Proving Temple's hypothesis for ¹Σ⁺, ³Σ⁺ and ³Π in LiHe₃⁷⁺ (line with spacings R, 2R/3 and R, R = 1 bohr)

Two electrons move in the continuum around fixed nuclei: Li, He(1), He(2) and He(3) lie on a line in that order, with spacings R, 2R/3 and R, where R = 1. In atomic units Ĥ = h₁ + h₂ + 1/r₁₂, with h = −∇²/2 − 3/r_Li − 2/r_He(1) − 2/r_He(2) − 2/r_He(3). Energies omit the nuclear repulsion, 4/0.6667 + 4/1 + 6/1 + 4/1.6667 + 6/1.6667 + 6/2.6667 ≈ 24.250. The point group is C∞v, of whose rotations about the z axis only multiples of 45° are used to sort the states. In each of the sectors ¹Σ⁺ (totally symmetric), ³Σ⁺ and ³Π (transforming like x), the levels are E₀ ≤ E₁ ≤ …, with each multiplet counted once. How much repulsion must a bound on E₁ keep for Temple's inequality to bound E₀?

Bounds are rounded outwards (lower ones and ρ down, upper ones up). Gaps and widths come from the printed numbers, and the gaps are rounded up.

For a normalized ψ of K symmetrized correlated Gaussians, λ = ⟨Ĥ⟩ is an upper bound and r = (Ĥ − λ)ψ is the residual. If λ < ρ ≤ E₁, then (Ĥ − E₀)(Ĥ − ρ) ≥ 0, which gives Temple's E₀ ≥ λ − ‖r‖²/(ρ − λ). Even with half its kinetic energy, h is certified to stay above −15.5. So with T the electrons' kinetic energy and any s > 0, Ĥ + c ≥ (T + s)/2 for c = 31 + s/2. Dividing the product by Ĥ + c discounts the residual's short wavelengths, and gives the weighted bound E₀ ≥ λ − μ(ρ + c)/(ρ − λ) for a certified μ ≥ 2⟨r|(T + s)⁻¹|r⟩. Both norms are rounded up far enough to cover the rounding of λ.

The states of h below −2.06 are counted by the eigenvalues above 1 of its Birman–Schwinger kernel. Expanding that in 2024 Sturmians, with a bound on the rest, shows that eigenvalue number 26 is at most 0.987, so there are only 25: 9×σ + 5×π + 2×δ + φ. Gaussian orbitals |i⟩ approximate those, and δ + 5×σ + 3×π more, marked °, allow for correlation. Bounds on their residuals prove h ≥ Σ eᵢ|i⟩⟨i| − 2.06(1 − P), where P projects on all 38. These are the main ones used below, with their radius about the centre of charge, their mean inverse distance from each kind of centre (which shows where they sit) and their e:

orbital | √⟨r²⟩ | ⟨1/r_Li⟩ | ⟨1/r_He(1)⟩ | ⟨1/r_He(2)⟩ | ⟨1/r_He(3)⟩ | e
1σ | 0.815 | 1.43 | 2.02 | 1.55 | 0.63 | −9.371
2σ | 1.11 | 2.18 | 1.19 | 1.39 | 0.67 | −8.185
3σ | 1.30 | 0.87 | 1.24 | 1.17 | 1.63 | −6.378
1π | 1.20 | 0.77 | 1.06 | 0.96 | 0.59 | −5.063
4σ | 1.4 | 0.86 | 1.11 | 1.41 | 1.31 | −4.646
2π | 1.6 | 0.77 | 0.74 | 0.77 | 0.66 | −3.919
3π | 2.2 | 0.54 | 0.66 | 0.63 | 0.56 | −2.962
5π | 2.9 | 0.46 | 0.46 | 0.47 | 0.41 | −2.258
8π° | 2.1 | 0.81 | 0.84 | 0.93 | 0.61 | −0.926

Without repulsion a configuration has its bare energy, the sum of its e. A state with an electron outside P is only known to lie above −9.371 − 2.06 = −11.431, a ceiling on every bound from these orbitals. Bazley's projection restores part of the repulsion: by Cauchy–Schwarz, 1/r₁₂ is at least the operator that is (Q r₁₂ Q)⁻¹ on a set Q of configurations and 0 elsewhere, so that replacement lowers every level. A bound is set either by an eigenvalue of the matrix inside Q or by something left outside. Q starts from the lowest two configurations. Each later step adds the lowest one outside if that holds the bound down, and otherwise the one that gains most at that step. The first few give a certificate: with their bare energies D on a diagonal and a rounded matrix M ≥ Q r₁₂ Q, completing squares in D + M⁻¹ − x leaves as many negative ones as there are eigenvalues below x. That is done with the exact M⁻¹ and shown rounded, without terms under 0.0005, and rounding M and x can leave it a little below the table's row for the same configurations. The conclusions use each table's last row, and not these short certificates. Each table also shows how far below λ the two bounds on E₀ fall with that ρ, rounded up.

¹Σ⁺ has 14·15/2 (σ⊗σ) + 8·9/2 (π⊗π) + 3·4/2 (δ⊗δ) + 1·2/2 (φ⊗φ) = 148 configurations. With K = 256 (60 s), λ = −17.498654, ‖r‖² = 0.690, s = 5, c = 33.5 and μ = 4.61×10⁻⁵.

added to Q | its bare energy | ρ set by | ρ | ρ − λ | Temple gap | weighted gap
nothing |  | 1σ 2σ | −17.556 | −0.057346 | no bound | no bound
(1σ)² | −9.371 − 9.371 = −18.742 | 1σ 2σ | −17.556 | −0.057346 | no bound | no bound
1σ 2σ | −9.371 − 8.185 = −17.556 | Q's matrix | −16.376 | 1.122654 | 0.615 | 0.000704
1σ 4σ | −9.371 − 4.646 = −14.017 | (2σ)² | −16.370 | 1.128654 | 0.612 | 0.000700
(2σ)² | −8.185 − 8.185 = −16.370 | Q's matrix | −16.354 | 1.144654 | 0.603 | 0.000691
2σ 4σ | −8.185 − 4.646 = −12.831 | Q's matrix | −16.339 | 1.159654 | 0.596 | 0.000683
2σ 3σ | −8.185 − 6.378 = −14.563 | Q's matrix | −16.326 | 1.172654 | 0.589 | 0.000676
all 148 |  | Q's matrix | −16.197 | 1.301654 | 0.531 | 0.000613

In this order it takes two configurations to lift ρ above λ. For the first three, with x = −16.356:

rows of M | rows of M⁻¹, to four decimals | diagonal of D + M⁻¹ − x
0.983  −0.051  0.044 | 1.0212  0.0562  −0.0231 | −1.3648
−0.051  0.853  −0.178 | 0.0562  1.2049  0.1400 | 0.0049
0.044  −0.178  1.514 | −0.0231  0.1400  0.6776 | 3.0166

The quadratic form is about 3.017(v₃ − 0.008v₁ + 0.046v₂)² − 1.365(v₁ − 0.042v₂)² + 0.0008v₂². Outside Q nothing is below (2σ)² at −16.370, so E₁ ≥ −16.37.

³Σ⁺ has 14·13/2 (σ⊗σ) + 8·7/2 (π⊗π) + 3·2/2 (δ⊗δ) = 122 configurations. With K = 256 (62 s), λ = −16.792704, ‖r‖² = 0.720, s = 5, c = 33.5 and μ = 3.01×10⁻⁵.

added to Q | its bare energy | ρ set by | ρ | ρ − λ | Temple gap | weighted gap
nothing |  | 1σ 3σ | −15.749 | 1.043704 | 0.690 | 0.000512
1σ 2σ | −9.371 − 8.185 = −17.556 | 1σ 3σ | −15.749 | 1.043704 | 0.690 | 0.000512
1σ 3σ | −9.371 − 6.378 = −15.749 | Q's matrix | −15.092 | 1.700704 | 0.424 | 0.000326
1σ 4σ | −9.371 − 4.646 = −14.017 | Q's matrix | −15.075 | 1.717704 | 0.420 | 0.000323
2σ 4σ | −8.185 − 4.646 = −12.831 | Q's matrix | −15.063 | 1.729704 | 0.417 | 0.000321
2σ 3σ | −8.185 − 6.378 = −14.563 | Q's matrix | −15.059 | 1.733704 | 0.416 | 0.000321
3σ 4σ | −6.378 − 4.646 = −11.024 | Q's matrix | −15.055 | 1.737704 | 0.415 | 0.000320
all 122 |  | Q's matrix | −15.022 | 1.770704 | 0.407 | 0.000315

Dropping the repulsion already gives ρ > λ. For the first three, with x = −15.075:

rows of M | rows of M⁻¹, to four decimals | diagonal of D + M⁻¹ − x
1.471  −0.118  0.117 | 0.6867  0.0438  −0.0422 | −1.7943
−0.118  1.535  −0.327 | 0.0438  0.6846  0.1399 | 0.0106
0.117  −0.327  1.564 | −0.0422  0.1399  0.6718 | 1.7298

The quadratic form is about −1.794(v₁ − 0.024v₂ + 0.024v₃)² + 1.731(v₃ + 0.080v₂)² + 0.0006v₂². Outside Q nothing is below 2σ 3σ at −14.563, so E₁ ≥ −15.075.

³Π has 14·8 (σ⊗π) + 8·3 (π⊗δ) + 3·1 (δ⊗φ) = 139 configurations. With K = 256 (100 s), λ = −13.62147, ‖r‖² = 0.353, s = 10, c = 36 and μ = 0.000123. This ψ also reaches ³Φ, which Bazley's bound puts above −11.431.

added to Q | its bare energy | ρ set by | ρ | ρ − λ | Temple gap | weighted gap
nothing |  | 1σ 2π | −13.290 | 0.33147 | 1.07 | 0.00843
1σ 1π | −9.371 − 5.063 = −14.434 | 1σ 2π | −13.290 | 0.33147 | 1.07 | 0.00843
1σ 2π | −9.371 − 3.919 = −13.290 | 2σ 1π | −13.248 | 0.37347 | 0.946 | 0.00750
2σ 1π | −8.185 − 5.063 = −13.248 | Q's matrix | −12.719 | 0.90247 | 0.392 | 0.00318
2σ 3π | −8.185 − 2.962 = −11.147 | Q's matrix | −12.707 | 0.91447 | 0.387 | 0.00314
1σ 5π | −9.371 − 2.258 = −11.629 | Q's matrix | −12.698 | 0.92347 | 0.383 | 0.00311
1σ 8π° | −9.371 − 0.926 = −10.297 | Q's matrix | −12.692 | 0.92947 | 0.380 | 0.00309
all 139 |  | Q's matrix | −12.668 | 0.95347 | 0.371 | 0.00301

Dropping the repulsion already gives ρ > λ. For the first three, with x = −12.72:

rows of M | rows of M⁻¹, to four decimals | diagonal of D + M⁻¹ − x
1.400  −0.065  0.077 | 0.7173  0.0241  −0.0336 | −0.9967
−0.065  1.670  −0.188 | 0.0241  0.6081  0.0746 | 0.0381
0.077  −0.188  1.507 | −0.0336  0.0746  0.6746 | 0.1466

The quadratic form is about −0.997(v₁ − 0.024v₂ + 0.034v₃)² + 0.148(v₃ + 0.500v₂)² + 0.0018v₂². Outside Q nothing is below 1σ 3π at −12.333, so E₁ ≥ −12.72, against the table's −12.719.

Below, E₀ is enclosed by λ and the smallest gap. Separate Ritz calculations bound E₁ from above. The width of E₀'s enclosure is given relative to the ionization energy (the ion's ground energy, from a separate trial function, less this level's upper bound: −9.366 + 17.498 = 8.132 for ¹Σ⁺, −9.366 + 16.792 = 7.426 for ³Σ⁺, −9.366 + 13.621 = 4.255 for ³Π).

sector | leading configurations of E₀ → E₁ (uncertified) | E₀ | width | E₁ | E₁ − E₀
¹Σ⁺ | (1σ)² (95%) → 1σ 2σ (93%) | [−17.499267, −17.498654] | 0.0075% | [−16.197, −16.102] | [1.301, 1.398]
³Σ⁺ | 1σ 2σ (99%) → 1σ 3σ (98%) | [−16.793019, −16.792704] | 0.0042% | [−15.022, −14.995] | [1.770, 1.799]
³Π | 1σ 1π (98%) → 1σ 2π (76%) | [−13.62448, −13.62147] | 0.071% | [−12.668, −12.648] | [0.953, 0.977]

The second Ritz value of ψ's Gaussians, −14.992 in ³Σ⁺ and −12.606 in ³Π, is above E₁ and would be a false ρ. The lowest triplet is ³Σ⁺, as the same methods give ³Π ≥ −13.62448, ³Δ ≥ −11.967 and at least −11.431 in every other sector.